Bounds on the magnetization of the site-dependent Hubbard model on the chain at n = 1

Spin-½ electrons move on an infinite one-dimensional lattice with sites A and B in each cell. Each cell's bonds, with the far end's cell offset in brackets, are A–B, B–A(1). Each site has two bonds.

  H = −Σ_bonds t T_ij + Σ_sites (U/2) q_i²,

with T_ij = Σ_σ (c†_iσ c_jσ + h.c.) and q_i = n_i − 1. Here t = 1; U = 8 on A; U = 0 on B. There is n = 1 electron per site. Let m be twice the total Sᶻ per site, and e(m) the lowest energy per site at that m. How large can m be in a ground state, with and without a field term −b m?

Bounds are rounded outwards (lower ones down, upper ones up), and the lines' intercepts down; a tiny safety margin can shift even round values. Percentages come from the printed numbers, and the percentage of saturation is rounded up.

Lower bounds come from Anderson's argument. In a symmetry-averaged state equivalent terms have equal means, so one cell of H − 2bSᶻ has the same mean as any cluster operator h with the same total coefficient for each type of term. That mean is at least the lowest level of h over all particle numbers. The coefficients are optimized on the sites A0 B0 A1 B1, and then on A0 B0 A1 B1 A2 B2 A3, there with T_ij and S_i·S_j allowed on further pairs (S_i the spin at i), in 2 s a point. Sites are named by position, so B1 is site B of cell 1. Upper bounds are from matrix-product states of bond dimension up to 56. The gap between the two is given relative to the energy 0.6328 that the lowest trial state gains over uncorrelated sites, filled at random so as to minimize just the on-site terms. These have energy 0.

At m = 1/4, with sites numbered from 1 as listed, the coefficients on four sites, at b = 0.42, round to
  h = −0.42 T_12 − 0.92 T_23 − 0.66 T_34 + 0.63 q_1² + 3.37 q_3² − 0.22 Sᶻ_1 − 0.62 Sᶻ_3 − 0.63 Sᶻ_2 − 0.21 Sᶻ_4.
With 0, 1, 2, … electrons the lowest levels are about 4.00, −0.02, −0.96, −1.48, −1.547, −1.48, −0.96, −0.02, 4.00. The proved minimum gives e ≥ [−1.5475 + 0.42 × 0.5]/2 ≥ −0.6688. A separate certificate, not shown, has less rounded coefficients, and its own minimum over all particle numbers gives −0.6672.

At m = 3/4, the coefficients on four sites, at b = 1.05, round to
  h = −0.05 T_12 − 1.02 T_23 − 0.93 T_34 − 0.02 q_1² + 4.02 q_3² − 0.06 Sᶻ_1 − 2.04 Sᶻ_3 − 1.14 Sᶻ_2 − 0.96 Sᶻ_4.
The levels are about 4.00, −1.43, −1.96, −2.100, −2.102, −2.100, −1.96, −1.43, 4.00. The proved minimum gives e ≥ [−2.1020 + 1.05 × 1.5]/2 = −0.2635. A separate certificate with less rounded coefficients gives −0.2631.

The table's other lower bounds, including all those on 7 sites, come from separate certificates that are not shown. Unless stated otherwise, what follows uses the better lower bound in each row. Full polarization is m = 1. Each certificate holds at every m, as a line of slope b below e(m).
m | lower bound, 4 sites | lower bound, 7 sites | upper bound | gap | the better bound's line
0 | −0.7321 | −0.6611 | −0.6328 | 4.5% | −0.6611
1/4 | −0.6672 | −0.6144 | −0.5870 | 4.3% | −0.7109 + 0.386m
1/3 | −0.6287 | −0.5781 | −0.5503 | 4.4% | −0.7395 + 0.484m
1/2 | −0.5258 | −0.4677 | −0.4473 | 3.2% | −0.8667 + 0.798m
2/3 | −0.3507 | −0.3278 | −0.3124 | 2.4% | −0.9092 + 0.872m
3/4 | −0.2631 | −0.2488 | −0.2374 | 1.8% | −0.9951 + 0.995m
The fully polarized state is a single product state, with e(1) = 0 exactly.

Without a field, no line may lie above a trial energy at the ground state's m. Here the state with m = 0 reaches −0.6328, so m ≤ (−0.6328 + 0.7109)/0.386 ≤ 0.21. That is 21% of saturation at most. By convexity and spin reversal e(0) is the minimum, so full polarization costs at least 0.0000 + 0.6328 = 0.6328 and at most 0.0000 + 0.6611 = 0.6611 per site. To beat the state with m = 3/4, saturation needs b ≥ (0.0000 + 0.2374)/0.25 ≥ 0.949.

In a field, m minimizes e − bm. A line a + sm and a trial value Φ of e − bm then require a + (s − b)m ≤ Φ.
  At b = 0.2 the state with m = 1/4 reaches −0.6370, so m ≤ (−0.6370 + 0.7395)/(0.484 − 0.2) ≤ 0.37.
  At b = 0.4 the state with m = 1/4 reaches −0.6870, so m ≥ (−0.6870 + 0.6611)/(0 − 0.4) ≥ 0.06 and m ≤ (−0.6870 + 0.8667)/(0.798 − 0.4) ≤ 0.46.
  At b = 0.6 the state with m = 1/3 reaches −0.7503, so m ≥ (−0.7503 + 0.7109)/(0.386 − 0.6) ≥ 0.18 and m ≤ (−0.7503 + 0.9092)/(0.872 − 0.6) ≤ 0.59.
  At b = 0.8 the state with m = 1/2 reaches −0.8473, so m ≥ (−0.8473 + 0.7395)/(0.484 − 0.8) ≥ 0.34 and m ≤ (−0.8473 + 0.9951)/(0.995 − 0.8) ≤ 0.76.

Convexity also brackets the field that holds a given m between chords:
  m = 1/4: b ≥ (−0.6144 + 0.6328)/0.25 ≥ 0.07 and b ≤ (−0.4473 + 0.6144)/0.25 ≤ 0.67
  m = 1/3: b ≥ (−0.5781 + 0.6328)/(1/3) ≥ 0.16 and b ≤ (−0.4473 + 0.5781)/(1/6) ≤ 0.79
  m = 1/2: b ≥ (−0.4677 + 0.5503)/(1/6) ≥ 0.49 and b ≤ (−0.2374 + 0.4677)/0.25 ≤ 0.93
  m = 2/3: b ≥ (−0.3278 + 0.4473)/(1/6) ≥ 0.71 and b ≤ (0.0000 + 0.3278)/(1/3) ≤ 0.99
  m = 3/4: b ≥ (−0.2488 + 0.4473)/0.25 ≥ 0.79 and b ≤ (0.0000 + 0.2488)/0.25 ≤ 1.00